Bounds on the hydrogen-migration energies of HCSi⁻

HCSi⁻ lies in the yz plane, with z pointing from C to Si and H on the +y side. The geometries, and the symmetries whose lowest states are wanted, are (each labelled in its own group):
∠HCSi | C–H | C–Si | state | configuration
50° | 1.31 Å | 1.84 Å | ¹A′ in Cs | 6a′² 7a′² 8a′² 9a′² 2a″²
70° | 1.20 Å | 1.73 Å | ¹A′ in Cs | 6a′² 7a′² 8a′² 9a′² 2a″²
90° | 1.14 Å | 1.71 Å | ¹A′ in Cs | 6a′² 7a′² 8a′² 9a′² 2a″²
180° | 1.09 Å | 1.65 Å | ¹A₁ in C₂v | 5σ² 6σ² 7σ² 2π⁴

At each geometry Ĥ is the Coulomb Hamiltonian of 10 electrons (12 more are frozen) in 9 orbitals: the highest occupied orbitals of restricted Hartree–Fock in aug-cc-pVDZ, and the virtual combinations that complete the STO-3G space by largest overlap. Its rounded integrals define a finite-basis problem, not the continuum one. Bound the energy differences, in mEh, from k Lanczos steps on each Hartree–Fock (HF) determinant. Bounds are rounded outwards. Widths are taken from the printed bounds; other table entries, intermediate steps and diagnostics use unrounded values.

As exceptions, Ritz differences, bounds on differences and percentages based on them come from bounds that are already rounded.

Count each spectrum from its own HF energy (−327.290 Eh at 180°), so that the first Lanczos element is a₁ = 0. Later diagonal elements are a_k, and off-diagonal ones b_k. β is the second level rounded down, proved by an untimed Cholesky factorization of the whole matrix with its lowest state lifted. Percentages are the largest uncertified weights of excitations.
∠HCSi | HF energy | states | second level | β | largest part of b₁² | b₁ | a₂ | b₂
50° | 82.2144 | 2744 | 86% 9a′ → 10a′ | 103 | 10% 8a′ 2a″ → 10a′ 3a″ | 359.32 | 1457.19 | 683.96
70° | 47.04915 | 2744 | 85% 9a′ → 10a′ | 111 | 11% 9a′ 2a″ → 3a″ 12a′ | 351.61 | 1543.98 | 681.61
90° | 38.44108 | 2744 | 81% 9a′ → 10a′ | 98 | 7.6% 2a″² → 3a″² | 350.21 | 1587.72 | 704.06
180° | 0 | 1436 | 95% 2π → 3π | 183 | 28% 2π² → 3π² | 380.45 | 1670.37 | 778.10

The lowest Ritz value U is an upper bound, and Temple's U − σ²/(β − U) a lower one. Lehmann's, the best from the same moments, is the lowest level after adding the diagonal element that makes β an eigenvalue. Take k = 2. At 180°, U = 1670.37/2 − √(1670.37²/4 + 380.45²) ≈ −82.57, with the residual σ = 778.10×82.57/√(380.45² + 82.57²) = 165.03, so Temple gives −82.57 − 165.03²/265.57 ≈ −185.2. Lehmann's extra element is 183 + 778.10²/(1670.37 − 183 + 380.45²/183) = 448.7, which gives −168.7. At 50°, U = 1457.19/2 − √(1457.19²/4 + 359.32²) ≈ −83.79, with the residual σ = 683.96×83.79/√(359.32² + 83.79²) = 155.33, so Temple gives −83.79 − 155.33²/186.79 ≈ −213.0. Lehmann's extra element is 103 + 683.96²/(1457.19 − 103 + 359.32²/103) = 282.4, which gives −193.5.

To enclose the difference between 50° and 180° (uncertified, 82.30), start from that of the HF energies, add a bound on the first one's correlation energy, and subtract the opposite bound on the second's. The correlation energies shown use Lehmann's bound:
k | ms | correlation, 180° | correlation, 50° | Ritz difference (no bound) | Temple | Lehmann | width/difference
1 | 9 | [−791.0, 0] | [−1253.6, 0] | 82.2 | [−1171.4, 873.3] | [−1171.4, 873.3] | 25
2 | 17 | [−168.7, −82.5] | [−193.5, −83.7] | 81.0 | [−48.3, 183.8] | [−28.8, 167.3] | 2.4
3 | 26 | [−114.6, −94.3] | [−116.6, −95.1] | 81.41 | [53.5, 109.7] | [59.9, 101.8] | 0.51
4 | 34 | [−103.8, −97.5] | [−103.7, −97.6] | 82.11 | [73.1, 92.1] | [76.0, 88.5] | 0.15
6 | 51 | [−99.60, −98.92] | [−99.68, −98.82] | 82.31 | [80.71, 83.53] | [81.45, 83.00] | 0.019
8 | 68 | [−99.208, −99.117] | [−99.16, −99.01] | 82.32 | [82.041, 82.499] | [82.171, 82.413] | 0.0029

Against the uncertified −99.15 and −99.07, the printed upper bounds at k = 4 are off by 1.65 and 1.47, which cancel to 0.18 in their difference. In the enclosure they add, along with Lehmann's 4.65 and 4.63, to 12.4 before its own rounding. The first row to prove that 50° lies above 180° is k = 3.

∠HCSi | largest weights (uncertified) | correlation, k = 8 | above 180° | kJ/mol | CCSD(T), kJ/mol
50° | 92% RHF and 1.5% 2a″² → 3a″² | [−99.16, −99.01] | [82.171, 82.413] | [215.73, 216.38] | 189.5
70° | 92% RHF and 1.3% 2a″² → 3a″² | [−90.13, −89.91] | [56.036, 56.348] | [147.12, 147.95] | 122.8
90° | 91% RHF and 1.3% 2a″² → 3a″² | [−89.96, −89.48] | [47.598, 48.170] | [124.9, 126.5] | 100.4
180° | 92% RHF and 4.0% 2π² → 3π² | [−99.208, −99.117] | 0 | 0 | 0

No other symmetry of the same spin in this space falls below these bounds. So in this model any path from 180° through the 50° geometry climbs at least 215.73 kJ/mol; other paths are not bounded. The last column, uncertified, correlates the valence electrons in all of aug-cc-pVDZ. It puts 50° 12% below the middle of its interval, an effect of the small space that the bounds do not cover.